Exactly solvable pieces for the mixed-spin (3/2, 1) Heisenberg model on a bond-depleted simple cubic lattice, J = (1/2, 1, 1/4, 1/4)

Spins 3/2 (A sites) and 1 (B sites) sit on an infinite simple cubic lattice with 1/4 of its bonds removed. Its 3D cell has eight sites (A1 to A4, B1 to B4), and A4(0,1,1) is A4 shifted by (0,1,1) cells. Each cell's 18 bonds form four symmetry classes:
class 1, J₁ = 1/2: A1–A2, A3–A4(0,1,1) (making dimers)
class 2, J₂ = 1: A1–A3, A1–A3(−1,0,0), A2–A4, A2–A4(−1,0,0) (making chains)
class 3, J₃ = 1/4: B1–B2, B1–B2(1,0,0), B3–B4, B3–B4(1,0,0) (making chains)
class 4, J₄ = 1/4: A1–B2, A1–B4, A2–B1, A2–B3, A3–B1(0,1,0), A3–B3(0,0,1), A4–B2(1,0,−1), A4–B4(1,−1,0) (making chains)
H = Σ J Sᵢ·Sⱼ counts each bond once, with ħ = 1. Bound the ground-state energy per site, e.

Decimal bounds are rounded outwards (lower ones down, upper ones up). Gaps and percentages come from the printed numbers.

Let cₖ be the mean of ⟨S·S⟩ over class k. The classes have 1/4, 1/2, 1/2 and 1 bonds per site, so e = (1/8)c₁ + (1/2)c₂ + (1/8)c₃ + (1/4)c₄. An operator inequality on a small piece, averaged over its symmetry copies, constrains c₁, c₂, c₃ and c₄ in any state. Minimizing e under such constraints gives a lower bound. A piece's sites are numbered as listed, and a sum of spins shares its letter with its quantum number.

Single bonds allow −15/4 ≤ c₁, c₂ ≤ 9/4 for spins 3/2 and 3/2, −2 ≤ c₃ ≤ 1 for spins 1 and 1 and −5/2 ≤ c₄ ≤ 3/2 for spins 1 and 3/2, so e ≥ −103/32, with the optimum c = (−15/4, −15/4, −2, −5/2).

Stars.
(a) On the three-arm star {A1, A2, A3, A3(−1,0,0)}, K = S₂+S₃+S₄ and T = S₁+K give S₁·K = (1/2)T(T+1) − (1/2)K(K+1) − 15/8, with minimum −33/4 at (K, T) = (9/2, 3) (next −27/4 at (7/2, 2), then −21/4 at (5/2, 1)). Its bonds 1–2 (class 1) and 1–3, 1–4 (class 2) give c₁ + 2c₂ ≥ −33/4, which the last optimum's −45/4 violates.
(b) On the three-arm star {A1, B2, A3, A3(−1,0,0)}, K = S₂+S₃+S₄ and T = S₁+K give S₁·K = (1/2)T(T+1) − (1/2)K(K+1) − 15/8, with minimum −15/2 at (K, T) = (4, 5/2) (next −6 at (3, 3/2), then −9/2 at (2, 1/2)). Its bonds 1–3, 1–4 (class 2) and 1–2 (class 4) give 2c₂ + c₄ ≥ −15/2, which the last optimum's −10 violates.
(c) On the three-arm star {B1, B2, B2(1,0,0), A2}, K = S₂+S₃+S₄ and T = S₁+K give S₁·K = (1/2)T(T+1) − (1/2)K(K+1) − 1, with minimum −9/2 at (K, T) = (7/2, 5/2) (next −7/2 at (5/2, 3/2), then −5/2 at (3/2, 1/2)). Its bonds 1–2, 1–3 (class 3) and 1–4 (class 4) give 2c₃ + c₄ ≥ −9/2, which the last optimum's −13/2 violates.
(d) On the four-arm star {A1, B2, B4, A3, A3(−1,0,0)}, K = S₂+S₃+S₄+S₅ and T = S₁+K give S₁·K = (1/2)T(T+1) − (1/2)K(K+1) − 15/8, with minimum −9 at (K, T) = (5, 7/2) (next −15/2 at (4, 5/2), then −6 at (3, 3/2)). Its bonds 1–4, 1–5 (class 2) and 1–2, 1–3 (class 4) give 2c₂ + 2c₄ ≥ −9, which the last optimum's −25/2 violates.
By (a), (b), (c) and (d), e = (1/8)(c₁ + 2c₂) + (1/16)(2c₂ + c₄) + (1/16)(2c₃ + c₄) + (1/16)(2c₂ + 2c₄) ≥ −33/32 − 15/32 − 9/32 − 9/16 = −75/32, now at c = (−9/4, −3, −3/2, −3/2).

Complete multipartite pieces.
(e) On the square {B1, A1, B2, A2} (opposite corners first), K = S₁+S₂, L = S₃+S₄ and T = K+L give K·L = (1/2)T(T+1) − (1/2)L(L+1) − (1/2)K(K+1), with minimum −35/4 at (K, L, T) = (5/2, 5/2, 0) (next −31/4 at (5/2, 5/2, 1)). Its bonds 2–4 (class 1), 1–3 (class 3) and 1–4, 2–3 (class 4) give c₁ + c₃ + 2c₄ ≥ −35/4, which the last optimum's −27/4 satisfies.
They gain nothing, as c = (−9/4, −3, −3/2, −3/2) still satisfies the one inequality kept for these pieces.

Trial states give upper bounds.
Put A2, A3, B2 and B4 down and A1, A4, B1 and B3 up in every cell. Then 2 of 2, 4 of 4, 4 of 4 and 8 of 8 bonds are antiparallel, so c = (−9/4, −9/4, −1, −3/2) and e ≤ −61/32 = −1.90625.
On each antiparallel bond of class 1, 2 or 3, with i up and j down, now apply exp(−2iθ SˣᵢSʸⱼ), and write s = sin θ, u = cos θ. These gates commute, and a partner of spin S shortens a site's mean spin by u^(2S). Summing 2S over a site's partners gives m = 9 (A1, A2, A3, A4) and 4 (B1, B2, B3, B4). With g = uᵐ⁻¹, a gated bond's ⟨S·S⟩ is multiplied by gᵢgⱼ + s(gᵢ + gⱼ), and any other's by u^(2S) for each partner that its ends don't share:
  c₁ = −(9/4)u¹⁶ − (9/2)su⁸
  c₂ = −(9/4)u¹⁶ − (9/2)su⁸
  c₃ = −u⁶ − 2su³
  c₄ = −(3/2)u¹³
At s = 0.1, c ≈ (−2.5084, −2.5084, −1.1673, −1.4051) and e ≤ −2.0649.

Each row keeps the pieces above it, except in the last column. Gaps run from the exact fractions above to the −2.0649 of the gated state, relative to its magnitude.
pieces added | inequalities kept for these pieces (the strongest for each left side) | e ≥ | gap | e ≥ from these and single bonds
single bonds | 8 | −3.2188 | 56% | −3.2188
stars | 17 | −2.3438 | 14% | −2.3438
complete multipartite pieces | 1 | −2.3438 | 14% | −2.9688
The last column also rests on:
  for complete multipartite pieces, e = (1/2)c₂ + (1/8)(c₁ + c₃ + 2c₄) ≥ −15/8 − 35/32 = −95/32
Of the inequalities kept in all rows together, 13 aren't printed above, as no bound in the table needs them.

So −2.3438 ≤ e ≤ −2.0649. The gated state leaves slack 0.7248 in (a), 1.0781 in (b), 0.7603 in (c) and 1.1730 in (d). Multiplied by 1/8, 1/16, 1/16 and 1/16, that is 32.5%, 24.2%, 17.0% and 26.3% of the gap of 0.2789. With e ≤ −2.0649, the inequalities above force c₁ ≤ 0.481; c₂ ≤ −1.942; c₃ ≤ 0.731; c₄ ≤ 0.616.

Varying J₄ alone also uses:
  2c₂ ≥ −6, from equal weights on the two-arm star {A1, A3, A3(−1,0,0)}
  2c₄ ≥ −4, from equal weights on the two-arm star {B1, A2, A3(0,−1,0)}
  2c₃ ≥ −3, from equal weights on the two-arm star {B1, B2, B2(1,0,0)}
  2c₃ + 2c₄ ≥ −6, from equal weights on the four-arm star {B1, B2, B2(1,0,0), A2, A3(0,−1,0)}
  c₁ + 2c₂ + 2c₄ ≥ −45/4, from equal weights on the five-arm star {A1, B2, B4, A2, A3, A3(−1,0,0)}
The bound is then a broken line:
J₄ | optimal c | e ≥
0 to 5/8 | (−9/4, −3, −3/2, −3/2) | −63/32 − (3/2)J₄
5/8 to 2 | (−9/4, −5/2, −1, −2) | −53/32 − 2J₄